Quantum Max Cut on a graph with 7 vertices and 13 edges

On 7 qubits, hᵢⱼ = (1 − SWAPᵢⱼ)/2 projects on a singlet. Bound the top eigenvalue λ of Σ hᵢⱼ over the 13 edges 1–2, 1–3, 1–7, 2–3, 2–4, 3–4, 3–5, 3–6, 4–5, 4–6, 5–6, 5–7, 6–7.

Bounds are rounded outwards (lower ones down, upper ones up). Percentages come from the printed bounds, and the share of λ that the matching achieves is rounded down.

Any state's score bounds λ from below. A maximum cut, {1,2,5,6} | {3,4,7}, misses 1–2, 3–4, 5–6, and scores 10/2 as a product state. Singlets on the matching 1–7, 3–6, 4–5 leave 1/4 on the other edges, and score 3 + 10/4 = 5.5.

From above, a star of d edges has Σh ≤ (d+1)/2, so the positive parts of 2⟨h⟩ − 1 form a fractional matching. Its dual, yᵢ + yⱼ ≥ 1 with y = 1/2 on every vertex, gives λ ≤ (13 + 3.5)/2 = 8.25.

Squares of Hermitian operators are nonnegative, and expand by h² = h and {hᵢⱼ, hᵢₖ} = (hᵢⱼ + hᵢₖ − hⱼₖ)/2. Images are under (5 6).
  (2 − (h₁₂ + h₁₃ + h₁₇))² = 4 − 2(h₁₂ + h₁₃ + h₁₇) − 0.5(h₂₃ + h₂₇ + h₃₇), weight 19
  (5 − 3(h₁₂ + h₂₄) − h₂₃)² = 25 − 15(h₁₂ + h₂₄) − 6h₂₃ − 1.5(h₁₃ + h₃₄) − 4.5h₁₄, weight 3
  (7 − 2h₁₃ − (h₂₃ + h₃₄) − 4(h₃₅ + h₃₆))² = 49 − 14h₁₃ − 7.5(h₂₃ + h₃₄) − 24(h₃₅ + h₃₆) − (h₁₂ + h₁₄) − 4(h₁₅ + h₁₆) − 0.5h₂₄ − 2(h₂₅ + h₂₆ + h₄₅ + h₄₆) − 8h₅₆, weight 3
  (2 − (h₂₄ + h₃₄ + h₄₅ + h₄₆))² = 4 − 1.5(h₂₄ + h₃₄ + h₄₅ + h₄₆) − 0.5(h₂₃ + h₂₅ + h₂₆ + h₃₅ + h₃₆ + h₅₆), weight 70
  (9 − 5h₃₅ − 4(h₄₅ + h₅₇) − 6h₅₆)² = 81 − 30h₃₅ − 26(h₄₅ + h₅₇) − 33h₅₆ − 10(h₃₄ + h₃₇) − 15h₃₆ − 12(h₄₆ + h₆₇) − 8h₄₇, weight 1, 2 images
  (2 − (h₁₇ + h₅₇ + h₆₇))² = 4 − 2(h₁₇ + h₅₇ + h₆₇) − 0.5(h₁₅ + h₁₆ + h₅₆), weight 57
  (3 − 2(h₁₂ + h₁₃ + h₂₃))² = 9 − 6(h₁₂ + h₁₃ + h₂₃), weight 11
The weighted sum is ≥ 0, with constant 19×4 + 3×25 + 3×49 + 70×4 + 2×81 + 57×4 + 11×9 = 1067. Dropping non-edges, each coefficient of −h should reach 152:
  1–2: 19×2 + 3×15 + 3×1 + 11×6 = 152
  1–3: 19×2 + 3×1.5 + 3×14 + 11×6 = 150.5, short by 1.5
  1–7: 19×2 + 57×2 = 152
  2–3: 19×0.5 + 3×6 + 3×7.5 + 70×0.5 + 11×6 = 151, short by 1
  2–4: 3×15 + 3×0.5 + 70×1.5 = 151.5, short by 0.5
  3–4: 3×1.5 + 3×7.5 + 70×1.5 + 2×10 = 152
  3–5, 3–6: 3×24 + 70×0.5 + 30 + 15 = 152
  4–5, 4–6: 3×2 + 70×1.5 + 26 + 12 = 149, short by 3 each
  5–6: 3×8 + 70×0.5 + 2×33 + 57×0.5 = 153.5
  5–7, 6–7: 26 + 12 + 57×2 = 152
Since h ≤ 1, λ ≤ (1067 + 9)/152 < 7.0790.

Diagonalization certifies 6.52198 ≤ λ ≤ 6.52199. Measured from the lower end, the stars are 26% off and these squares 8.5%. At level k of a hierarchy, a semidefinite program finds the best sum of squares of degree-k polynomials in Paulis or swaps:
  Pauli level 1 (16 moments): λ ≤ 8.5791, 32% off
  swap level 1 (81 moments): λ ≤ 6.6421, 1.8% off
  Pauli level 2 (81 moments): λ ≤ 6.5606, 0.59% off
  swap level 2 (141 moments, 0.7 s): λ ≤ 6.52199, <0.001% off

Uncertified ⟨h⟩ at swap level 1 (in brackets, the top eigenstate), for one edge of each symmetry class: 0.44 (0.14) on 1–2, 0.58 (0.68) on 1–3, 0.64 (0.71) on 1–7, 0.38 (0.49) on 2–3, 0.71 (0.80) on 2–4, 0.12 (0.09) on 3–4, 0.62 (0.61) on 3–5, 0.57 (0.57) on 4–5, 0.12 (0.00) on 5–6, 0.63 (0.63) on 5–7. The relaxation puts 7.747 on the 21 pairs within {1…7}, where a total spin ≥ 1/2 allows (7 − 1)(7 + 3)/8 = 7.5. That constraint alone gives 6.5384, closing 86% of the gap.

Total spin 7/2 scores 0. For each lower total spin S, the top eigenvalue, and its bound from swap level 1 with ⟨hS²⟩ = S(S+1)⟨h⟩ imposed:
  S = 5/2, irrep [6,1], dimension 7 − 1 = 6: x/2 ≈ 3.171, where x³ − 13x² + 52x − 62 = 0; bound 3.172
  S = 3/2, irrep [5,2], dimension 21 − 7 = 14: 5.223; bound 5.266
  S = 1/2, irrep [4,3], dimension 35 − 21 = 14: 6.522; bound 6.537
Only S = 1/2 has a bound reaching λ.

By the printed squares alone, the matching achieves 5.5/7.0790 ≥ 77.6% of λ.